The order of the low levels of BLiH⁷⁺ (isosceles triangle with apex angle 120°, R = 0.8 bohr)

Two electrons move in the continuum around fixed nuclei: B and Li are each a distance R from H, at an angle of 120°, where R = 0.8. In atomic units Ĥ = h₁ + h₂ + 1/r₁₂, with h = −∇²/2 − 5/r_B − 1/r_H − 3/r_Li. Energies omit the nuclear repulsion, 3/0.8 + 5/0.8 + 15/1.3856 ≈ 20.83. The point group is Cs, with B at (0.54, 0, 0), H at (−0.18, −0.34, 0) and Li at (−0.84, 0.11, 0). Levels are numbered 1¹A′, 2¹A′, … in each sector. How much of their order can be proved?

Bounds are rounded outwards (lower ones down, upper ones up). Gaps come from the printed numbers.

The states of h below −2.12 are counted by the eigenvalues above 1 of its Birman–Schwinger kernel. Expanding that in 1950 Sturmians, with a bound on the rest, shows that eigenvalue number 28 is at most 0.973, so there are only 27: 18×a′ + 9×a″. Gaussian orbitals |i⟩ approximate those, and 5×a′ + 2×a″ more allow for correlation. Bounds on their residuals prove h ≥ Σ eᵢ|i⟩⟨i| − 2.12(1 − P), where P projects on all 34. These are the main ones used below, with their radius about the centre of charge, their mean inverse distance from each kind of centre (which shows where they sit) and their e:

orbital | √⟨r²⟩ | ⟨1/r_B⟩ | ⟨1/r_H⟩ | ⟨1/r_Li⟩ | e
1a′ | 0.624 | 4.97 | 1.29 | 0.74 | −15.967
2a′ | 0.860 | 0.95 | 1.57 | 2.74 | −9.704
3a′ | 0.910 | 1.33 | 1.83 | 1.38 | −6.775
1a″ | 0.999 | 1.30 | 1.10 | 0.81 | −6.247
4a′ | 0.98 | 1.36 | 1.05 | 1.12 | −6.108
5a′ | 1.4 | 1.35 | 0.78 | 0.56 | −5.408

Without repulsion a configuration has its bare energy, the sum of its e. A state with an electron outside P is only known to lie above −15.967 − 2.12 = −18.087, a ceiling on every bound from these orbitals. Bazley's projection restores part of the repulsion: by Cauchy–Schwarz, 1/r₁₂ is at least the operator that is (Q r₁₂ Q)⁻¹ on a set Q of configurations and 0 elsewhere, so that replacement lowers every level. Here Q holds all 1156 products, and the true Ĥ in the same space gives upper bounds (34 s). Each gap is relative to the level's distance below the one-electron ion at −15.953.

level | leading configuration (uncertified) | its bare energy | lower | upper | gap
1¹A′ | (1a′)² 98% | −15.967 − 15.967 = −31.934 | −29.275 | −28.951 | 2.5%
1³A′ | 1a′ 2a′ over 99% | −15.967 − 9.704 = −25.671 | −24.832 | −24.783 | 0.55%
2¹A′ | 1a′ 2a′ 98% | −15.967 − 9.704 = −25.671 | −24.775 | −24.705 | 0.80%
2³A′ | 1a′ 3a′ 98% | −15.967 − 6.775 = −22.742 | −21.668 | −21.614 | 0.95%
3¹A′ | 1a′ 3a′ 95% | −15.967 − 6.775 = −22.742 | −21.533 | −21.427 | 1.9%
1³A″ | 1a′ 1a″ 97% | −15.967 − 6.247 = −22.214 | −21.125 | −21.082 | 0.84%
1¹A″ | 1a′ 1a″ 94% | −15.967 − 6.247 = −22.214 | −21.039 | −20.964 | 1.5%
3³A′ | 1a′ 4a′ 97% | −15.967 − 6.108 = −22.075 | −20.986 | −20.935 | 1.0%
4¹A′ | 1a′ 4a′ 94% | −15.967 − 6.108 = −22.075 | −20.863 | −20.756 | 2.2%
4³A′ | 1a′ 5a′ 96% | −15.967 − 5.408 = −21.375 | −20.372 | −20.330 | 0.96%
5¹A′ | 1a′ 5a′ 93% | −15.967 − 5.408 = −21.375 | −20.259 | −20.169 | 2.1%

The same calculation puts every other level at −19.671 or above, so exactly 6·1 + 5·3 = 21 states lie lower, counting each level's spin and spatial degeneracy. The proved order is 1¹A′ < 1³A′ < 2¹A′ < 2³A′ < 3¹A′ < 1³A″ < {1¹A″, 3³A′} < 4¹A′ < 4³A′ < 5¹A′, with overlapping enclosures in braces.

Separate Temple–Lehmann bounds with correlated Gaussians narrow 1¹A′ to [−28.9672534, −28.9672219], 1³A′ to [−24.785824, −24.785547] and 1³A″ to [−21.08852, −21.08662].

Where one configuration makes up at least half of both a triplet and a singlet of the same symmetry, the best of these enclosures test Hund's rule. The means are those of the pure configuration in each spin:

configuration | levels | ⟨r₁₂⟩ | ⟨1/r₁₂⟩ | singlet − triplet | lower level
1a′ 2a′ | 1³A′, 2¹A′ | 1.28, 1.26 | 0.869, 0.961 | [0.010547, 0.080824] | triplet
1a′ 3a′ | 2³A′, 3¹A′ | 1.07, 1.02 | 1.13, 1.36 | [0.081, 0.241] | triplet
1a′ 1a″ | 1³A″, 1¹A″ | 1.02, 0.960 | 1.18, 1.36 | [0.04762, 0.12452] | triplet
1a′ 4a′ | 3³A′, 4¹A′ | 1.05, 0.992 | 1.17, 1.40 | [0.072, 0.230] | triplet
1a′ 5a′ | 4³A′, 5¹A′ | 1.11, 1.08 | 1.07, 1.29 | [0.071, 0.203] | triplet